Stability against breakup of a negative biexciton with hole masses 5 and 3 and electron masses 5, 2 and 1

Five point charges move in continuous three-dimensional space, with H = Σ pᵢ²/2mᵢ + Σᵢ<ⱼ qᵢqⱼ/rᵢⱼ and ħ = 1. Particles 1 to 5 have charges +1, −1, +1, −1, −1 and masses 5, 5, 3, 2, 1. E is the bottom of the spectrum, at zero total momentum. Labels such as 12 name groups of particles. Is there a bound state, and by how much?

All bounds are rounded outwards (lower ones down, upper ones up). Percentages come from the printed numbers and, except the first trial function's, are rounded down.

By the HVZ theorem the continuum starts at the lowest breakup into two fragments. A trial energy proves binding only against lower bounds on those. A fragment with no attraction counts as 0, and a pair with attraction −g/r and ν = 1/mᵢ + 1/mⱼ has −g²/(2ν). Triples are bounded below by a verified local energy (Barta) or by their pairs, and quadruples by a splitting into triples. Upper bounds come from Gaussians or from their own breakups. Rounded outwards:
12: g = 1, ν = 0.4, energy −1.25
14: g = 1, ν = 0.7, energy [−0.71429, −0.71428]
15: g = 1, ν = 1.2, energy [−0.41667, −0.41666]
23: g = 1, ν = 8/15, energy −0.9375
34: g = 1, ν = 5/6, energy −0.6
35: g = 1, ν = 4/3, energy −0.375
123: [−1.25195, −1.25000], not shown to be below its pair 12
124: [−1.25175, −1.25000], not shown to be below its pair 12
125: [−1.25171, −1.25000], not shown to be below its pair 12
134: [−0.72204, −0.71697], at least 0.37% below its pair 14
135: [−0.43132, −0.42895], at least 2.9% below its pair 15
145: [−0.71565, −0.71428], not shown to be below its pair 14
234: [−0.93905, −0.93750], not shown to be below its pair 23
235: [−0.93901, −0.93750], not shown to be below its pair 23
345: [−0.60085, −0.60000], not shown to be below its pair 34
1234: [−2.04360, −1.85240]
1235: [−1.76294, −1.62500]
1245: [−1.25376, −1.25000]
1345: [−1.24960, −1.10521]
2345: [−0.97729, −0.93750]

The breakups are:
fragments | their charges | energy
1234 + 5 | 0, −1 | [−2.04360, −1.85240]
345 + 12 | −1, 0 | [−1.85085, −1.85000]
125 + 34 | −1, 0 | [−1.85171, −1.85000]
235 + 14 | −1, 0 | [−1.65330, −1.65178]
145 + 23 | −1, 0 | [−1.65315, −1.65178]
124 + 35 | −1, 0 | [−1.62675, −1.62500]
1235 + 4 | 0, −1 | [−1.76294, −1.62500]
234 + 15 | −1, 0 | [−1.35572, −1.35416]
123 + 45 | +1, −2 | [−1.25195, −1.25000]
1245 + 3 | −2, +1 | [−1.25376, −1.25000]
1345 + 2 | 0, −1 | [−1.24960, −1.10521]
2345 + 1 | −2, +1 | [−0.97729, −0.93750]
134 + 25 | +1, −2 | [−0.72204, −0.71697]
135 + 24 | +1, −2 | [−0.43132, −0.42895]
245 + 13 | −3, +2 | 0
The lowest is 1234 + 5.

A first trial function is exp(−Σ aᵢⱼrᵢⱼ²), with a₁₂ = 1.8, a₁₄ = 0.0039, a₁₅ = 0.0013, a₂₃ = 0.0067, a₃₄ = 0.40, a₃₅ = 0.0011 and the rest zero. Its kinetic energy is (3/2)Σaν ≈ (3/2)(1.8 × 0.4 + 0.0039 × 0.7 + 0.0013 × 1.2 + 0.0067 × 8/15 + 0.40 × 5/6 + 0.0011 × 4/3) ≈ 1.594. Each ⟨1/r⟩ is √(8/(πΩ)), where Ω is the pair's resistance in a network of conductances aᵢⱼ: Ω₁₂ = 0.5547, Ω₁₃ = 89.82, Ω₁₄ = 90.57, Ω₁₅ = 435.5, Ω₂₃ = 89.71, Ω₂₄ = 90.47, Ω₂₅ = 435.8, Ω₃₄ = 2.484, Ω₃₅ = 443.0, Ω₄₅ = 444.6. The potential energy is −2.143 + 0.1684 − 0.1677 − 0.07647 − 0.1685 + 0.1678 + 0.07644 − 1.012 − 0.07582 + 0.07568 ≈ −3.155. The total, about −1.561, is 24% short of −2.04360.

Sums of such Gaussians, with every aᵢⱼ locally optimized as a random search adds terms, under a growing cap on their widths, give in ball arithmetic the upper bounds U. Margins are relative, and rounded down.
Gaussians | U | margin below −2.04360 | below −1.85240 (no proof) | seconds
1 | −1.561 | −23.7% | −15.8% | 0.07
4 | −1.811 | −11.4% | −2.24% | 0.3
12 | −1.845 | −9.72% | −0.400% | 0.9
35 | −1.84924 | −9.52% | −0.171% | 2.0
100 | −1.84932 | −9.51% | −0.167% | 5.0
300 | −1.85296 | −9.33% | 0.0302% | 23

The best U is 5.6×10⁻⁴ below the fragments' own upper bound, but two upper bounds prove nothing. Binding stays unproved until 1234 + 5 can be shown to lie above −1.85296. A separate splitting of H into triples gives E ≥ −2.5185, so the binding energy is at most 0.667.

In the last trial state (⟨1/r⟩ is rounded so as to raise the energy, and ⟨r⟩ is uncertified):
pairs | qᵢqⱼ | ⟨1/r⟩ | ⟨r⟩ | ⟨r⟩ of the pair alone
12 | −1 | 2.3796 | 0.651 | 0.600
13 | +1 | 0.45448 | 4.14 | –
14 | −1 | 0.49744 | 4.16 | 1.05
15 | −1 | 0.0047042 | 271 | 1.80
23 | −1 | 0.55517 | 4.08 | 0.800
24 | +1 | 0.43822 | 4.20 | –
25 | +1 | 0.0047043 | 271 | –
34 | −1 | 1.1663 | 1.28 | 1.25
35 | −1 | 0.0047040 | 271 | 2.00
45 | +1 | 0.0047040 | 271 | –